Using the spin of an open shell in a 2-RDM bound: 6 electrons in 6 orbitals of triplet vinylsilane

Triplet vinylsilane (C₂H₆Si, SMILES C=C[SiH3], with its heavy atoms numbered from the left). Its heavy atoms lie in the xy plane. Bond lengths in Å: C1–C2 1.41; C2–Si 1.87. We keep 6 electrons in 6 localized ROHF/6-31G orbitals of the triplet, and freeze the other 26. Filled in the mean field: 1 = σ(C1–C2), 2 = σ(C2–Si). Half filled: 3 = pz(C2), 4 = p(C1). Empty: 5 = σ*(C2–Si), 6 = σ*(C1–C2).

H = Σ h_pq E_pq + ½ Σ (pq|rs)(E_pq E_rs − δ_qr E_ps), where E_pq = a_p†a_q + b_p†b_q, and a and b annihilate up and down electrons. Our bounds are for this finite model, defined by these rounded integrals, with h_pq = h_qp, (pq|rs) = (qp|rs) = (rs|pq) and all others zero. Repulsion integrals under 10 were replaced by their mean field. All energies are in millihartree.
h11 = −3224, h22 = −2700, h33 = −2406, h44 = −2080, h55 = −1738, h66 = −2113, h12 = −148, h14 = −24, h15 = −9, h16 = 155, h24 = −36, h25 = −431, h26 = 67, h45 = 57, h46 = −1, h56 = 40
(11|11) = 724, (11|22) = 404, (11|33) = 462, (11|44) = 466, (11|55) = 346, (11|66) = 659, (22|22) = 585, (22|33) = 452, (22|44) = 276, (22|55) = 471, (22|66) = 414, (33|33) = 510, (33|44) = 296, (33|55) = 381, (33|66) = 460, (44|44) = 523, (44|55) = 239, (44|66) = 466, (55|55) = 428, (55|66) = 356, (66|66) = 651
(12|12) = 20, (13|13) = 35, (14|14) = 35, (15|15) = 12, (16|16) = 148, (23|23) = 47, (24|24) = 19, (25|25) = 107, (26|26) = 22, (35|35) = 18, (36|36) = 26, (46|46) = 28, (56|56) = 17
(11|15) = −10, (11|24) = 32, (11|25) = 105, (11|26) = −33, (11|45) = −24, (22|12) = 23, (22|14) = 14, (22|15) = 17, (22|16) = −84, (22|24) = −46, (22|25) = 94, (33|12) = 16, (33|16) = −94, (33|24) = −13, (33|25) = 114, (33|45) = −10, (33|56) = 11, (44|16) = 94, (44|24) = 49, (44|25) = 36, (44|26) = −22, (44|45) = −34, (55|12) = 14, (55|14) = 11, (55|15) = 12, (55|16) = −74, (55|24) = −36, (55|25) = 59, (66|24) = 26, (66|25) = 113, (66|26) = −24, (66|45) = −28
(12|14) = 15, (12|15) = 12, (12|16) = −14, (12|25) = 10, (12|26) = −13, (12|46) = 10, (12|56) = −13, (13|23) = 22, (13|35) = 10, (13|36) = −28, (14|46) = 29, (15|26) = −10, (15|56) = −12, (16|24) = 26, (16|25) = −45, (23|35) = 22, (23|36) = −16, (25|45) = −17, (26|56) = 15

How cheaply can we narrow the window on the energy E of the lowest triplet, and how much comes from its spin alone? The variational 2-RDM (two-electron reduced density matrix) lower bound, or bootstrap, is a semidefinite program. Its unknowns are the one- and two-body moments (expectation values), and it minimizes ⟨H⟩ under conditions that the true state meets. The moments that it finds, the minimizer, need not be those of any state. They can be taken real, and averaged over spin rotations and the changes of orbitals' signs that leave H unchanged. For an open shell, averaging over rotations makes the program smaller but the bound weaker. We start with the sum rules ⟨N⟩ = 6, ⟨E_pq N⟩ = 6⟨E_pq⟩ and ⟨S²⟩ = 2, and with ⟨O†O⟩ ≥ 0 for every O that removes two electrons (the P condition), adds two (Q) or moves one (G). Our plan from the start is to take the state with Sz = S in place of the average over rotations. In the first step we compare that with some cheap conditions, and then we set a target for the gap. At each later step we try further conditions, going on to larger ones, up to a limit, if none gains much. We shortlist them by their results, and from that list keep the cheapest that meets the target, or else the cheapest that gains at least three quarters as much as the best.

For orbital 1, say, α1 = a1†a1, β1 = b1†b1, α1′ = 1 − α1, n1 = E11, m1 = 2 − n1, q1 = n1 − 1, S1 is its spin, and z1 and s1 project on zero and single occupation. A configuration lists the number of electrons in each orbital. The upper bound comes from a trial state, here the lowest triplet eigenvector, at −10003.112. Its main configurations, with their weights rounded down, are 221100 98.2%, 201120 0.59%, 021102 0.43%, 211110 0.22%, 121101 0.20%, 111111 0.13%. Numbers are computed in floating point unless they are called proved. Proved bounds are rounded outwards. Unproved energies and gains can be off by 1 in their last digit, as we round them so that they add up. Working uses the printed numbers, an expectation value given without working uses the unrounded moments, and a 0 may be a small number rounded.

Step 1. P, Q and G give −10010.825, which leaves a gap of 7.713. We show a few of the moments, rounded, in units of 10⁻⁴. We mostly pick ones that differ a lot from the trial state's, or that a test below depends on.
moment | meaning | trial state | minimizer
z1 | σ(C1–C2) empty | 45 | 84
m1n6 | holes in σ(C1–C2) times electrons in σ*(C1–C2) | 216 | 343
m2n6 | holes in σ(C2–Si) times electrons in σ*(C1–C2) | 27 | 143
n5n6 | electrons in σ*(C2–Si) times electrons in σ*(C1–C2) | 16 | 139
S1·S3 | spin correlation of σ(C1–C2) and pz(C2) | 0 | 21
E61 | an electron from σ(C1–C2) to σ*(C1–C2) | −4 | 1
E41E64 | electrons from σ(C1–C2) to p(C1) and from p(C1) to σ*(C1–C2) | −361 | −809
Against the trial state, the minimizer changes the terms of H that move no electrons by +7.75. Among the others, it saves most on moving an electron from σ(C1–C2) to σ*(C1–C2) (−4.01), then a pair from σ(C1–C2) to σ*(C1–C2) (−2.54), then a pair from σ(C2–Si) to σ*(C2–Si) (−2.14).

In this step we search separately for inequalities that involve the total spin, and reserve up to two numbered tests for them, even if other kinds of test promise more. To find the other numbered tests, we scan thousands of simple inequalities at the minimizer, and pick a few that it breaks, favouring short ones with a large estimated gain.

(1) While σ(C1–C2) holds one electron, the other orbitals have spin ½ or 3/2, to make 1 in all. Then S1·S = ½(S² + S1² − (S − S1)²) is 1 or −½. So S1·S ≤ s1.
⟨S1·S⟩ = ⟨¾ s1 + S1·S2 + S1·S3 + S1·S4 + S1·S5 + S1·S6⟩ = ¾(10) + (−5) + 21 + 4 + 3 + (−5) = 25.5
⟨s1 − S1·S⟩ = 10 − 25.5 = −15.5, which is impossible. The trial state gives 18. Mixing in 15.5/33.5 ≈ 46% of the trial state would repair it, so alone it can close at most that much of the gap.

Erdahl's T1 condition is ⟨O†O + OO†⟩ ≥ 0 for any sum O of products of three annihilators. The three-body terms cancel.
(2) This tests the amplitude for moving an electron from σ(C1–C2) to σ*(C1–C2) with the T1 operators u = a1b4a6, v = a1b1a4 and w = a4a6b6, writing (u,v) for ⟨u†v + vu†⟩.
(u,u) = ⟨α1β4α6 + α1′β4′α6′⟩ = ⟨α1′ − α1′β4 − α1′α6 + β4α6⟩ = 89 − 46 − 87 + 43 = −1, which is already impossible
(v,v) = ⟨α1β1α4 + α1′β1′α4′⟩ = ⟨α4 + α1′β1′ − α1′α4 − β1′α4⟩ = 5002 + 84 − 44 − 46 = 4996
(w,w) = ⟨α4α6β6 + α4′α6′β6′⟩ = ⟨1 − α4 − α6 − β6 + α4α6 + α4β6 + α6β6⟩ = 10000 − 5002 − 88 − 88 + 44 + 43 + 85 = 4994
(u,v) = ⟨a6†b4†b1a4⟩ = −270
(u,w) = ⟨−a4†b6†b4a1⟩ = 270
(v,w) = ⟨a6†b6†b1a1⟩ = −748
For O = 20u + v − w, (O,O) = 400(−1) + 4996 + 4994 + 40(−270) − 40(270) − 2(−748) = −10514, which is impossible. The trial state gives 5432.

(3) The spin of pz(C2) can couple to σ(C1–C2) only while that holds one electron, and S1·S3 is −¾ in a singlet and ¼ in a triplet. So S1·S3 ≤ ¼ s1.
⟨¼ s1 − S1·S3⟩ = ¼(10) − 21 = −18.5, which is impossible. The trial state gives 9.6.

T2 is like T1, but for products of a creator followed by two annihilators. Braces limit O to some orbitals. Three sets in braces give the orbitals for each of O's three factors. We can ask that a few orbitals have a positive reduced density matrix, with only the electron numbers and spins that the other orbitals can complete. Its higher moments are new unknowns, shared with any other condition on those orbitals.
A condition's cost is its number of Lagrange multipliers: one for an equation or inequality, and r(r + 1)/2 for each spin block with r rows, which makes 2034 for P, Q and G. Its least eigenvalue is that of its matrix at the current minimizer, in the moments' units, with a row for each distinct product of operators. Its gain is the rise in the bound when we add it and solve again. A density matrix has a row for each allowed state. Higher moments are chosen to make the least eigenvalue as large as possible, even where kept conditions share them.
Instead of averaging over rotations, we can take the member |ψ⟩ of the multiplet with Sz = S. Its up and down moments are then separate unknowns, the sum rules say that N↑ − 4, N↓ − 2 and S₊ = Σ a_p†b_p annihilate it, and each block has one change in Sz instead of one spin.
To search for good orbitals for a type of condition, we estimate the gains of many choices, solve with up to three of the most promising, and list the best. Other candidates may just take the orbitals of a numbered test. In all we solve with 14 conditions, and list 9.
condition | cost | least eigenvalue | gain
(1) alone | 1 | – | 0.035
(1) for every choice of orbitals | 6 | – | 0.038
density matrix of {1,3} | 15 | −9.2 | 0.101
(3) for every choice of orbitals | 30 | – | 0.156
T1 on {1,4,6} | 37 | −42 | 1.026
density matrix of {1,4,6} | 103 | −4.3 | 1.288
T1 on {1,2,4}{1,2,6}{1,5,6} | 520 | −49 | 3.177
T2 on {1,6}†{1,4}{2,4,5,6} | 570 | −57 | 1.487
P, Q and G for Sz = S | 5772 | – | 6.458
Taking Sz = S gains most in this table, but we put a low cap on the others' cost. Adding all of T1 instead would gain 6.368 at a cost of 2695. As planned, we take Sz = S from now on, and the gap falls to 1.255. We set a target of 0.15.

Step 2. The unit is now 10⁻⁵.
moment | meaning | trial state | minimizer
m2q4 | holes in σ(C2–Si) times excess electrons in p(C1) | 6 | −142
n5n6 | electrons in σ*(C2–Si) times electrons in σ*(C1–C2) | 157 | 636
q4n5 | excess electrons in p(C1) times electrons in σ*(C2–Si) | −72 | −201
α4 − β4 | spin density of p(C1) | 99694 | 99621
α5 − β5 | spin density of σ*(C2–Si) | 118 | 179

The negative eigenvalues of the whole T1 matrix, over spin orbitals, add up to −2559 in those units, with most weight on products of the orbitals 256 (8%), 126 (7%), 445 (5%) and 125 (5%). Those of T2 add up to −11544, led by 6†16 (4%), 5†16 (3%), 1†25 (3%) and 6†25 (3%).

(4) An orbital that is empty or doubly occupied acts as a spin ½ (Anderson's pseudospin), which adding a pair flips. W = ¼[(n2 − 1)(n4 − 1) − (E24² + E42²)] is a product of the pseudospins of σ(C2–Si) and p(C1). It is ¼ or −¾ if neither is singly occupied, and otherwise 0. So W ≤ ¼(1 − s4).
⟨¼(1 − s4) − W⟩ = ⟨½ − ¼ α2′ − ¼ β2′ − ½ α4 − ½ β4 + ¼ α2′α4 + ¼ β2′α4 + ¼ α2′β4 + ¼ β2′β4 + ½ α4β4 + a4†b4†b2a2⟩ = 50000 − ¼(763) − ¼(1071) − ½(99811) − ½(190) + ¼(680) + ¼(911) + ¼(15) + ¼(85) + ½(40) + (−1) = −17.25, which is impossible. The trial state gives 19.7.

(5) X = α4 + β4 + α5 − 1 takes integer values, so X(X − 1) ≥ 0.
⟨½X(X − 1)⟩ = ⟨1 − α4 − β4 − α5 + α4β4 + α4α5 + β4α5⟩ = 100000 − 99811 − 190 − 1002 + 40 + 836 + 60 = −67, which is impossible. The trial state gives 2.8.

Spin-resolved P, Q and G count only the part of O|ψ⟩ whose spin equals its Sz = M ≥ 0. With O′ = [S₊, O] and O″ = [S₊, O′], its squared norm is ⟨O†O⟩ − ⟨O′†O′⟩/(2M + 2) + ⟨O″†O″⟩/(2(2M + 2)(2M + 3)).
We solve with 14 conditions, and list 10.
condition | cost | least eigenvalue | gain
density matrix of {4,5} | 26 | – | 0.019
density matrix of {2,4} | 26 | – | 0.019
(4) for every choice of orbitals | 30 | – | 0.010
T1 on {1,2,6} | 92 | −59 | 0.133
T2 on {2,4} | 116 | −66 | 0.017
density matrix of {1,2,6} | 205 | – | 0.260
T2 on {4,5,6}†{6}{1,2} | 384 | −51 | 0.053
spin-resolved P | 906 | −31 | 0.042
spin-resolved Q | 906 | −17 | 0.020
spin-resolved G | 3960 | −88 | 0.217
We keep the density matrix of {1,2,6}, and the gap falls to 0.995.

Step 3. The unit is now 10⁻⁴.
moment | meaning | trial state | minimizer
n5n6 | electrons in σ*(C2–Si) times electrons in σ*(C1–C2) | 16 | 54
q3n5 | excess electrons in pz(C2) times electrons in σ*(C2–Si) | 0 | 5
α1 − β1 | spin density of σ(C1–C2) | 22 | 25
α4 − β4 | spin density of p(C1) | 9969 | 9962
E51E62 | electrons from σ(C1–C2) to σ*(C2–Si) and from σ(C2–Si) to σ*(C1–C2) | −107 | 17

The negative eigenvalues of T1 add up to −222, led by 125 (8%), 126 (7%), 256 (6%) and 123 (5%). Those of T2 add up to −999, led by 5†25 (3%), 6†16 (3%), 2†25 (3%) and 1†16 (2%).

(6) X = α3 + β3 − β5 takes integer values, so X(X − 1) ≥ 0.
⟨½X(X − 1)⟩ = ⟨β5 + α3β3 − α3β5 − β3β5⟩ = 82 + 0 − 76 − 9 = −3, which is impossible. The trial state gives 0.

T2′ extends T2 by letting each of its two squares add its own single annihilators, on any of the same orbitals, to O.
We solve with 19 conditions, and list 12.
condition | cost | least eigenvalue | gain
(6) alone | 1 | – | 0.006
density matrix of {3,5} | 26 | – | 0.006
T1 on {2,4,5} | 92 | −4.9 | 0.025
T2 on {3}†{1}{2,5,6} | 102 | −3.3 | 0.015
T2 on {2,4} | 116 | −4.5 | 0.013
density matrix of {2,4,5} | 205 | – | 0.071
T2′ on {2,4} | 216 | −4.6 | 0.014
T1 on {1,2,5,6} | 620 | −7.8 | 0.329
spin-resolved Q | 906 | −1.2 | 0.023
spin-resolved P | 906 | −1.2 | 0.009
T2 on {3,4}†{1,6}{2,5,6} | 1166 | −8.3 | 0.107
spin-resolved G | 3960 | −8.8 | 0.165
We keep T1 on {1,2,5,6}, and the gap falls to 0.666.

Step 4. The unit is now 10⁻⁵.
moment | meaning | trial state | minimizer
m2q3 | holes in σ(C2–Si) times excess electrons in pz(C2) | 0 | 36
n5n6 | electrons in σ*(C2–Si) times electrons in σ*(C1–C2) | 157 | 451
α4 − β4 | spin density of p(C1) | 99694 | 99614
α5 − β5 | spin density of σ*(C2–Si) | 118 | 150
E51E62 | electrons from σ(C1–C2) to σ*(C2–Si) and from σ(C2–Si) to σ*(C1–C2) | −1075 | −386
Against the trial state, the minimizer changes the terms of H that move no electrons by +1.12. Among the others, it saves most on moving two electrons from σ(C1–C2) and σ(C2–Si) to σ*(C2–Si) and σ*(C1–C2) (−0.39), then an electron from σ(C1–C2) to σ*(C1–C2) (−0.25), then two electrons from σ(C1–C2) and σ(C2–Si) to p(C1) and σ*(C1–C2) (−0.23).

The negative eigenvalues of T1 add up to −1487, led by 125 (6%), 146 (6%), 256 (5%) and 123 (5%). Those of T2 add up to −6470, led by 6†16 (3%), 6†25 (3%), 5†25 (3%) and 2†25 (2%).

(7) X = α3 + β3 − β2′ takes integer values, so X(X − 1) ≥ 0.
⟨½X(X − 1)⟩ = ⟨β2′ − β2′α3 − β2′β3 + α3β3⟩ = 1041 − 840 − 221 + 4 = −16, which is impossible. The trial state gives 0.

We solve with 18 conditions, and list 12.
condition | cost | least eigenvalue | gain
(7) alone | 1 | – | 0.002
density matrix of {2,3} | 26 | – | 0.002
T2 on {3,4} | 116 | −13 | 0.006
density matrix of {2,4,5} | 205 | – | 0.048
T1 on {2,4,5,6} | 620 | −42 | 0.100
T2 on {1,6}†{2,4,5}{2,4,5} | 642 | −36 | 0.038
spin-resolved P | 906 | −13 | 0.010
spin-resolved Q | 906 | −14 | 0.020
T2′ on {2,4,5} | 1896 | −33 | 0.030
T1 on {1,2,4,5,6} | 2660 | −69 | 0.442
T2 on {1,2,4,5,6}†{1,4}{4,6} | 2790 | −49 | 0.039
spin-resolved G | 3960 | −46 | 0.105
We keep T1 on {1,2,4,5,6}, and the gap falls to 0.224.

Step 5.
moment | meaning | trial state | minimizer
m2q3 | holes in σ(C2–Si) times excess electrons in pz(C2) | 0 | 15
n5n6 | electrons in σ*(C2–Si) times electrons in σ*(C1–C2) | 157 | 265
α4 − β4 | spin density of p(C1) | 99694 | 99657
α5 − β5 | spin density of σ*(C2–Si) | 118 | 155
E61² | a pair from σ(C1–C2) to σ*(C1–C2) | −13250 | −13347

The negative eigenvalues of T1 add up to −358, led by 123 (13%), 356 (11%), 136 (11%) and 335 (6%). Those of T2 add up to −1807, led by 6†16 (4%), 5†23 (4%), 2†35 (3%) and 1†35 (3%).

(8) This tests the amplitude for moving two electrons from pz(C2) to σ(C2–Si) and σ*(C2–Si) with the T1 operators u = b2a3b3 and v = a2b2b5.
(u,u) = ⟨β2α3β3 + β2′α3′β3′⟩ = ⟨β2′ − β2′α3 − β2′β3 + α3β3⟩ = 1024 − 819 − 214 + 4 = −5, which is already impossible
(v,v) = ⟨α2β2β5 + α2′β2′β5′⟩ = ⟨β5 + α2′β2′ − α2′β5 − β2′β5⟩ = 782 + 617 − 614 − 768 = 17
(u,v) = ⟨−a2†b5†b3a3⟩ = 6
For O = 5u − v, (O,O) = 25(−5) + 17 − 10(6) = −168, which is impossible. The trial state gives 14.7.

We solve with 10 conditions, and list 7.
condition | cost | least eigenvalue | gain
(8) with any coefficients | 3 | −6.9 | 0.004
density matrix of {3,4,6} | 205 | – | 0.008
spin-resolved Q | 906 | −5.1 | 0.007
spin-resolved P | 906 | −5.9 | 0.003
T1 on {1,2,3,5,6} | 2660 | −30 | 0.092
T2 on {1,2,4,5,6}†{2,3}{3,5} | 2790 | −27 | 0.041
spin-resolved G | 3960 | −39 | 0.044
We keep T1 on {1,2,3,5,6}, and the gap falls to 0.132.

That meets the target. All three spin-resolved conditions, in place of our additions, would leave 1.008. Leaving out each addition in turn would lose 0.006, 0.000, 0.440 and 0.092. So T1 on {1,2,5,6}, the costliest that the target can spare, could now be dropped, which would save 620 and leave a gap of 0.132. For comparison, P, Q and G for Sz = S would leave 0.093 with all of T1 at a cost of 8610, or 0.007 with all of T2′ at a cost of 109632.

For the conditions that we kept, the Lagrange multipliers write H as a constant plus terms with nonnegative expectation values (a sum-of-squares certificate, too long to print). Rounding them and the trial state, checking in exact arithmetic and rounding the result outwards proves −10003.244 ≤ E ≤ −10003.111.
Evaluating the certificate in the trial state shows where the remaining gap is, rounded so as to add up: 0.004 in P, 0.006 in Q, 0.056 in G, 0.007 in the density matrix of {1,2,6}, 0.042 in T1 on {1,2,4,5,6} and 0.017 in T1 on {1,2,3,5,6}. The other condition has under 0.001.